How low can the lattice energy of rigid-ion ScSF be, over all crystal structures?

Ions are modelled as classical hard spheres with central point charges: Sc³⁺ of radius 0.75 Å, S²⁻ of radius 1.85 Å and F⁻ of radius 1.35 Å. Two ions that don't overlap have the energy Z_i Z_j/r, with r in Å, so the unit is e²/(4πε₀ Å), about 14.4 eV. The radii only define a model, which needn't reproduce a real compound. Bound E₀, the infimum of the Ewald energy per formula unit over all periodic arrangements with the composition ScSF, at any density and with any cell.

Bounds are rounded outwards (lower ones down, upper ones up), and the separate crystals' energies up. Gaps come from the printed bounds, as does the final percentage saved, which is rounded up.

Onsager spreads each charge over its ion's surface. By Newton's theorem no pair energy changes, and the total with the self-energies Z²/(2R) is a nonnegative field energy. So E₀ ≥ −(9/0.75 + 4/1.85 + 1/1.35)/2 ≈ −(12 + 2.1622 + 0.7407)/2 ≥ −7.46. Shells of like sign may overlap, since that only lowers their repulsion. So the cations' shells can grow by δ if the anions' shrink by δ. The best δ solves 9/(0.75 + δ)² = 4/(1.85 − δ)² + 1/(1.35 − δ)², and δ = 0.64 gives E₀ ≥ −(9/1.39 + 4/1.21 + 1/0.71)/2 ≈ −(6.4748 + 3.3058 + 1.4085)/2 ≥ −5.60.

The contact distances are Sc–Sc 1.5, Sc–S 2.6, Sc–F 2.1, S–S 3.7, S–F 3.2, F–F 2.7, and the radius ratios are 0.41 and 0.56. Each structure type (or its antitype) below has its free parameters tuned within a range and is shrunk until ions touch. Only the nearest shells are listed.
type | S around Sc | F around Sc | touching, to 0.5% | volume (Å³) | E, at most
PbFCl (c/a = 2.01) | 4 at 2.78, 1 at 3.21 | 4 at 2.68, 8 at 4.67 | S–S, S–F, F–F | 55.9 | −4.239
half-Heusler | 4 at 2.77, 12 at 5.31 | 4 at 2.77, 12 at 5.31 | S–F | 65.5 | −4.227
The first is P4/nmm (origin choice 1) with a = 3.818 and c/a = 2.008, Sc at (0, 1/2, 0.246), F at (0, 0, 0), S at (0, 1/2, 0.665). Separate crystals, (1/3) Sc₂S₃ (corundum type, −9.348 each) + (1/3) ScF₃ (ReO₃ type, −4.263 each), give −4.537, which is lower.
The PbFCl type lies 1.361 above the better smearing bound. No shells overlap in it, so all of that is field energy.

More generally, replace each pair energy by a smooth h_ij(r) that is no larger beyond contact. If the matrix of Fourier transforms ĥ_ij(k) is positive semidefinite, the sum of h over all pairs and self-pairs is a sum of squares over k, so E₀ ≥ −[h_ScSc(0) + h_SS(0) + h_FF(0)]/2. A semidefinite program takes h_ij as a Gaussian-smoothed pair energy plus a polynomial in r² times a Gaussian, and interval arithmetic verifies it. Its dual is the relaxed optimum, a set of neighbour shells (uncertified, and counted only above 0.02 neighbours) that no crystal need have. Gaps are relative to the best lattice energy found.
method | S touching Sc | F touching Sc | h_ScSc(0), h_SS(0), h_FF(0) | lower bound | gap | seconds (per Gaussian width)
ionic radii | – | – | 12.000, 2.162, 0.741 | −7.46 | 64% | –
shifted radii | – | – | 6.475, 3.306, 1.408 | −5.60 | 23% | –
degree 3 | 4.94 | 3.15 | 5.0094, 3.4120, 1.4730 | −4.948 | 9.1% | 0.4
degree 7 | 4.07 | 2.73 | 4.884, 3.252, 1.375 | −4.756 | 4.8% | 0.6
degree 15 | 3.95 | 2.7 | 4.853, 3.244, 1.374 | −4.736 | 4.4% | 1.1
degree 23 | 3.95 | 2.7 | 4.8523, 3.2436, 1.3742 | −4.736 | 4.4% | 1.9
So −4.736 ≤ E₀ ≤ −4.537.

nearest shells | relaxed optimum | PbFCl type
Sc around Sc | 11.3 at 4.08, 3.62 at 5.09 | 4 at 3.82, 4 at 4.64
S around Sc | 3.95 at 2.60, 8.57 at 4.59 | 4 at 2.78, 1 at 3.21
F around Sc | 2.7 at 2.10, 7.63 at 4.06 | 4 at 2.68, 8 at 4.67
S around S | 5.38 at 3.70, 13.5 at 5.32 | 4 at 3.70, 4 at 3.82
F around S | 8.54 at 3.20, 0.38 at 4.79 | 4 at 3.20, 8 at 4.98
F around F | 2.09 at 2.70, 9.57 at 4.26 | 4 at 2.70, 4 at 3.82
Without the hard cores between like charges, the bound falls to −5.030, and the optimum has S–S pairs at 3.28, S–F pairs at 2.53 and F–F pairs at 1.81.

So forming ScSF from the separate crystals above can save at most 4.4% of their lattice energy.